Building the Kantorovich potential of five electrons on 9 sites of a square lattice

A finite lattice model has five electrons, at most one per site. The sites are A (1,0), B (2,0), C (0,1), D (1,1), E (2,1), F (1,2), G (2,2), H (1,3), J (2,3):

    A B
  C D E
    F G
    H J

The gate-screened pair energy 120(1/r − 1/√(r² + 9)) is rounded to w = 82, 49, 27, 22, 13, 12, 10 at squared distances r² = 1, 2, 4, 5, 8, 9, 10. The mean occupations are ρ = A 0.45, B 0.3, C 0.45, D 0.95, E 0.5, F 0.55, G 0.5, H 0.35, J 0.95. A plan is a mixture of configurations (lists of occupied sites) with these means, and V is the least mean repulsion of any plan. No quantum state with these occupations has less.

The pair energies are
   B  C  D  E  F  G  H  J
A 82 49 82 49 27 22 12 10
B    22 49 82 22 27 10 12
C       82 27 49 22 22 13
D          82 82 49 27 22
E             49 82 22 27
F                82 82 49
G                   49 82
H                      82

Given any potential u on the sites, call a configuration's repulsion minus its sum of u its net energy. If c is the lowest of the 126 net energies, averaging gives V ≥ c + Σ u_i ρ_i. Start from u = 0. The lowest configuration is ACEHJ, so V ≥ c = 49 + 49 + 12 + 10 + 27 + 22 + 13 + 22 + 27 + 82 = 313.

If every lowest configuration has at most k electrons in a set S, but ρ(S) > k, raising u on S by δ gains δ(ρ(S) − k), until a fuller configuration ties. Each step scans many sets for an S with a large gain. It lists the configurations that are lowest, then one that ties with them soonest and its present net energy. A site written twice counts double, and is raised by 2δ.
1. S = DEFGHJ has ρ = 3.8 but gets 3 from ACEHJ. CDEHJ has 4 there, at 406, so δ = 93. Now u = (0, 0, 0, 93, 93, 93, 93, 93, 93), c = 34, V ≥ 387.4.
2. S = ACDFG has ρ = 2.9 but gets 2 from ACEHJ, CDEHJ. ADGHJ has 3 there, at 437 − 93 − 93 − 93 − 93 = 65, so δ = 31. Now u = (31, 0, 31, 124, 93, 124, 124, 93, 93), c = −28, V ≥ 415.3.
3. S = DF has ρ = 1.5 but gets at most 1 from ACEHJ, ADGHJ, CDEHJ. DEFHJ has 2 there, at 524 − 124 − 93 − 124 − 93 − 93 = −3, so δ = 25. Now u = (31, 0, 31, 149, 93, 149, 124, 93, 93), c = −53, V ≥ 427.8.
4. S = CDFG has ρ = 2.45 but gets 2 from ADGHJ, CDEHJ, DEFHJ. CDGHJ has 3 there, at 450 − 31 − 149 − 124 − 93 − 93 = −40, so δ = 13. Now u = (31, 0, 44, 162, 93, 162, 137, 93, 93), c = −79, V ≥ 433.65.
5. S = ABDE has ρ = 2.2 but gets at most 2 from ADGHJ, CDEHJ, CDGHJ, DEFHJ. ADEFJ has 3 there, at 479 − 31 − 162 − 93 − 162 − 93 = −62, so δ = 17. Now u = (48, 17, 44, 179, 110, 162, 137, 93, 93), c = −113, V ≥ 437.05.
6. S = ABCDEGJ has ρ = 4.1 but gets at most 4 from ADEFJ, ADGHJ, CDEHJ, DEFHJ. BCDGJ has 5 there, at 380 − 17 − 44 − 179 − 137 − 93 = −90, so δ = 23. Now u = (71, 40, 67, 202, 133, 162, 160, 93, 116), c = −205, V ≥ 439.35.
7. S = ABCFHJ has ρ = 3.05 but gets 3 from ADEFJ, ADGHJ, BCDGJ, CDEHJ. ACEFJ has 4 there, at 349 − 71 − 67 − 133 − 162 − 116 = −200, so δ = 5. Now u = (76, 45, 72, 202, 133, 167, 160, 98, 121), c = −220, V ≥ 439.6.
8. S = BFH has ρ = 1.2 but gets 1 from ACEFJ, ADEFJ, ADGHJ, BCDGJ, CDEHJ. BDFGJ has 2 there, at 476 − 45 − 202 − 167 − 160 − 121 = −219, so δ = 1. Now u = (76, 46, 72, 202, 133, 168, 160, 99, 121), c = −221, V ≥ 439.8.
9. S = ABCDFH has ρ = 3.05 but gets 3 from ACEFJ, ADEFJ, ADGHJ, BCDGJ, BDFGJ, CDEHJ. BCDGH has 4 there, at 359 − 46 − 72 − 202 − 160 − 99 = −220, so δ = 1. Now u = (77, 47, 73, 203, 133, 169, 160, 100, 121), c = −224, V ≥ 439.85.
10. S = ACCDDFFGHJ has ρ = 6.15 but gets 6 from ACEFJ, ADEFJ, ADGHJ, BCDGH, BCDGJ, BDFGJ, CDEHJ. ADFGJ has 7 there, at 507 − 77 − 203 − 169 − 160 − 121 = −223, so δ = 1. Now u = (78, 47, 75, 205, 133, 171, 161, 101, 122), c = −230, V ≥ 440.

The lowest configurations can now be mixed into ρ, and such a plan attains the bound:
probability | configuration | repulsion | sum of u
0.25 | CDEHJ | 82 + 27 + 22 + 13 + 82 + 27 + 22 + 22 + 27 + 82 = 406 | 636
0.2 | ADEFJ | 82 + 49 + 27 + 10 + 82 + 82 + 22 + 49 + 27 + 49 = 479 | 709
0.15 | ADFGJ | 82 + 27 + 22 + 10 + 82 + 49 + 22 + 82 + 49 + 82 = 507 | 737
0.15 | BDFGJ | 49 + 22 + 27 + 12 + 82 + 49 + 22 + 82 + 49 + 82 = 476 | 706
0.1 | BCDGJ | 22 + 49 + 27 + 12 + 82 + 22 + 13 + 49 + 22 + 82 = 380 | 610
0.05 | ACEFJ | 49 + 49 + 27 + 10 + 27 + 49 + 13 + 49 + 27 + 49 = 349 | 579
0.05 | ADGHJ | 82 + 22 + 12 + 10 + 49 + 27 + 22 + 49 + 82 + 82 = 437 | 667
0.05 | BCDGH | 22 + 49 + 27 + 10 + 82 + 22 + 22 + 49 + 27 + 49 = 359 | 589
Hence V = 0.25·406 + 0.2·479 + 0.15·507 + 0.15·476 + 0.1·380 + 0.05·349 + 0.05·437 + 0.05·359 = 440, which is 76.77 below the mean field, Σ_{i<j} w_ij ρ_i ρ_j ≈ 516.77. Relative to that 76.77, the gap was 165% initially, 32% after step 2, 3.8% after step 5, 0.26% after step 8 and 0.20% after step 9.